Weighted cluster bounds for the Hubbard model on a branched chain with four sites per cell at n = 1

Spin-½ electrons move on an infinite one-dimensional lattice with sites A, B, C and D in each cell. Each cell's bonds, with the far end's cell offset in brackets, are of four types:
  α: A–C
  β: A–D
  γ: B–D
  δ: D–D(1)
Coordination numbers are 2 for A, 1 for B and C, and 4 for D.

  H = −Σ_bonds t T_ij + Σ_sites (U/2) q_i²,

with T_ij = Σ_σ (c†_iσ c_jσ + h.c.) and q_i = n_i − 1. Here t = 1 and U = 4. There is n = 1 electron per site, and e is the ground-state energy per site. How well do clusters of 2 to 8 sites, and stars, bound e from below?

Bounds are rounded outwards (lower ones down, upper ones up), and levels are rounded down unless marked “about”. Unless stated otherwise, gaps and percentages come from the printed numbers.

Single bonds. Sharing each site's terms equally among its bonds writes H as a sum of two-site operators h.
  α, 1 per cell (1 = A, 2 = C): h = −T_12 + q_1² + 2 q_2². With N = 0 to 4 electrons the lowest levels are 3, 1.5 − 0.5√5 ≥ 0.3819, −1, 1.5 − 0.5√5 ≥ 0.3819 and 3.
  β, 1 per cell (1 = A, 2 = D): h = −T_12 + q_1² + 0.5 q_2². The levels are 1.5, 0.75 − 0.25√17 ≥ −0.2808, 0.75 − 0.25√73 ≥ −1.3861, 0.75 − 0.25√17 ≥ −0.2808 and 1.5.
  γ, 1 per cell (1 = B, 2 = D): h = −T_12 + 2 q_1² + 0.5 q_2². The levels are 2.5, 0, 1.25 − 0.25√89 ≥ −1.1085, 0 and 2.5.
  δ, 1 per cell (1 = D, 2 = D): h = −T_12 + 0.5(q_1² + q_2²). The levels are 1, −0.5, 0.5 − 0.5√17 ≥ −1.5616, −0.5 and 1.
The minima add, so e ≥ [−1 − 1.3861 − 1.1085 − 1.5616]/4 ≥ −1.2641.

Stars. Give each site its own terms and half of each of its bonds. Its neighbours then enter through a single orbital 2, with hopping ½√(Σt²).
  A: Σt² = 2 × 1², so h = −√0.5 T_12 + 2 q_1², with lowest level 1 − √3 ≥ −0.7321 at N = 2.
  B: Σt² = 1², so h = −0.5 T_12 + 2 q_1², with lowest level 1 − √2 ≥ −0.4143 at N = 2.
  C: Σt² = 1², so h = −0.5 T_12 + 2 q_1², with lowest level 1 − √2 ≥ −0.4143 at N = 2.
  D: Σt² = 4 × 1², so h = −T_12 + 2 q_1², with lowest level 1 − √5 ≥ −1.2361 at N = 2.
So e ≥ [−0.7321 − 0.4143 − 0.4143 − 1.2361]/4 = −0.6992.

Upper bounds come from trial states. Uncorrelated sites, filled at random so as to minimize just the on-site terms, have energy 0. A Hartree–Fock state in a doubled cell (local spins up to 0.44, hardly any net spin) gives e ≤ −0.4508. Matrix-product states of bond dimension 16, 40 and 100 give e ≤ −0.5366, −0.5567 and −0.5571. A gap is the distance from a lower bound to −0.5571, relative to the energy 0.5571 gained over the uncorrelated sites.

Anderson's clusters. Averaging a ground state over the lattice's symmetries keeps its energy and gives equivalent terms equal means. So if a cluster operator h has the same total coefficient, for each type of term, as one cell of H, then 4e = ⟨h⟩, which is at least the lowest level λ of h over all sectors of particle number and Sᶻ. Particle–hole symmetry makes a chemical potential unnecessary. A cluster's means refer to the lowest state of h, or to a mixture if there are several. Several clusters (I, II, …) may share h, and then their λ add. In equal sharing, each of them counts once for every symmetric copy that it has per cell. The table gives the lower bound on e when each total is shared equally, and when the shares are optimized. Sites are named by position, so B1 is site B of cell 1.
row | sites | bonds | largest sector | equal weights | optimized | gap | seconds
(a) | A0 B0 D0; A0 C0 D0; A0 D0 D1 | 1β 1γ; 1α 1β; 1β 1δ | 9 | −0.9788 | −0.8904 | 60% | 0.2
(b) | A0 C0 D0; B0 D0 D1 | 1α 1β; 1γ 1δ | 9 | −0.8165 | −0.7986 | 43% | 0.1
(c) | A0 B0 C0 D0; A0 B0 D0 D1 | 1α 1β 1γ; 1β 1γ 1δ | 36 | −0.8072 | −0.6922 | 24% | 0.2
(d) | A0 B0 C0 D0; A0 C0 D0 D1 | 1α 1β 1γ; 1α 1β 1δ | 36 | −0.8918 | −0.8863 | 59% | 0.2
(e) | A0 B0 C0 D0 D1 | 1α 1β 1γ 1δ | 100 | −0.6973 | −0.6791 | 22% | <0.1
(f) | A0 B0 C0 D0 A1 D1 | 1α 2β 1γ 1δ | 400 | −0.7580 | −0.6763 | 21% | 0.3
(g) | D0 A1 B1 C1 D1 D2 | 1α 1β 1γ 2δ | 400 | −0.6450 | −0.5799 | 4.1% | 0.2
(h) | A0 B0 C0 D0 A1 B1 D1 | 1α 2β 2γ 1δ | 1225 | −0.7001 | −0.6572 | 18% | 1
(i) | B0 D0 A1 B1 C1 D1 D2 | 1α 1β 2γ 2δ | 1225 | −0.6526 | −0.5796 | 4.0% | 1
(j) | A0 B0 C0 D0 A1 B1 C1 D1 | 2α 2β 2γ 1δ | 4900 | −0.6550 | −0.6550 | 18% | 3
With equal weights (d), (f), (h), (i) and (j) each lose to some smaller cluster. Optimized, (g) with 6 sites beats every equal-weight row.

Number the sites as listed, from 1. Row (a) has bonds β 13, γ 23 in I, α 12, β 13 in II and β 12, δ 23 in III. Its optimized weights round to
  h on I = −0.23 T_13 − T_23 − 0.01 q_1² + 2 q_2² + 0.11 q_3².
  h on II = −T_12 − 0.43 T_13 + 2.01 q_1² + 2 q_2² − 0.02 q_3².
  h on III = −0.34 T_12 − T_23 + 1.32 q_2² + 0.59 q_3².
With 0, 1, 2, … electrons the lowest levels are about 2.10, −0.33, −1.272, −1.269, −1.272, −0.33, 2.10 on I; 3.99, 0.95, −0.937, −0.939, −0.937, 0.95, 3.99 on II; 1.91, −0.15, −1.350, −1.354, −1.350, −0.15, 1.91 on III. The proved minima give e ≥ [−1.2716 − 0.9394 − 1.3545]/4 ≥ −0.8914. A separate certificate, not shown, has less rounded coefficients, and its own minima over all particle numbers give −0.8904.

Row (f) has bonds α 13, β 14 56, γ 24, δ 46. Its optimized weights round to
  h = −T_13 − 0.95 T_14 − 0.05 T_56 − T_24 − T_46 + 2.01 q_1² − 0.01 q_5² + 2 q_2² + 2 q_3² + 2.02 q_4² − 0.02 q_6².
The levels are about 8.00, 4.30, 1.22, −0.88, −2.40, −2.704, −2.705, −2.704, −2.40, −0.88, 1.22, 4.30, 8.00. The proved minimum gives e ≥ −2.7051/4 ≥ −0.6763.

Row (g) has bonds α 24, β 25, γ 35, δ 15 56. Its optimized weights round to
  h = −T_24 − T_25 − T_35 − (T_15 + T_56)/2 + 2 q_2² + 2 q_3² + 2 q_4² + 2 q_5².
The levels are about 8.00, 4.33, 1.28, −0.77, −2.19, −2.319, −2.319, −2.319, −2.19, −0.77, 1.28, 4.33, 8.00. The proved minimum gives e ≥ −2.3194/4 ≥ −0.5799.

Row (i) has bonds α 35, β 36, γ 12 46, δ 26 67. In its certificate, h is the sum over rows of the coefficient times the average of the operators.
operators | equal share | mean at equal shares (uncertified) | optimized coefficient, rounded
T_ij on γ bonds, total −1:
  T_12 | 1/2 | 1.44 | −0.03
  T_46 | 1/2 | 0.82 | −0.97
T_ij on δ bonds, total −1:
  T_26 | 1/2 | 0.63 | −0.52
  T_67 | 1/2 | 1.06 | −0.48
q_i² on B, total 2:
  q_1² | 1/2 | 0.18 | 0.08
  q_4² | 1/2 | 0.10 | 1.92
q_i² on D, total 2:
  q_2² | 1/3 | 0.23 | 0.04
  q_6² | 1/3 | 0.34 | 1.99
  q_7² | 1/3 | 0.16 | −0.03
The terms that leave no choice add −T_35 − T_36 + 2 q_3² + 2 q_5².
The levels are about 8.00, 4.36, 1.34, −0.67, −2.08, −2.23, −2.317, −2.318, −2.317, −2.23, −2.08, −0.67, 1.34, 4.36, 8.00. The proved minimum gives e ≥ −2.3184/4 = −0.5796. Equal weights let ⟨T_12⟩ exceed ⟨T_46⟩ by 0.62, and the optimum brings both to about 0.99.

Reweighting (i) gains 0.0730, or 76% of its gap at equal weights. By the unrounded bounds of separate runs, reweighting only q_i² gives 51% of that gain and only T_ij gives 19%.

The gap 0.0225 of (i) splits among the terms of H by the difference of their uncertified means:
term | coefficient per site | mean in the bound | in the best trial state | part of the gap
T_ij on α bonds | −0.25 | 1.334 | 1.331 | 0.001
T_ij on β bonds | −0.25 | 0.664 | 0.634 | 0.008
T_ij on γ bonds | −0.25 | 0.991 | 1.173 | −0.046
T_ij on δ bonds | −0.25 | 0.843 | 0.590 | 0.063
q_i² on A | 0.5 | 0.200 | 0.194 | −0.003
q_i² on B | 0.5 | 0.127 | 0.144 | 0.009
q_i² on C | 0.5 | 0.153 | 0.149 | −0.002
q_i² on D | 0.5 | 0.277 | 0.263 | −0.007

Result: −0.5796 ≤ e ≤ −0.5571, a gap of 4.0%. The lower bound comes from row (i), as worked above. The best mean-field energy found, −0.4508, is too high by 0.1063 to 0.1288.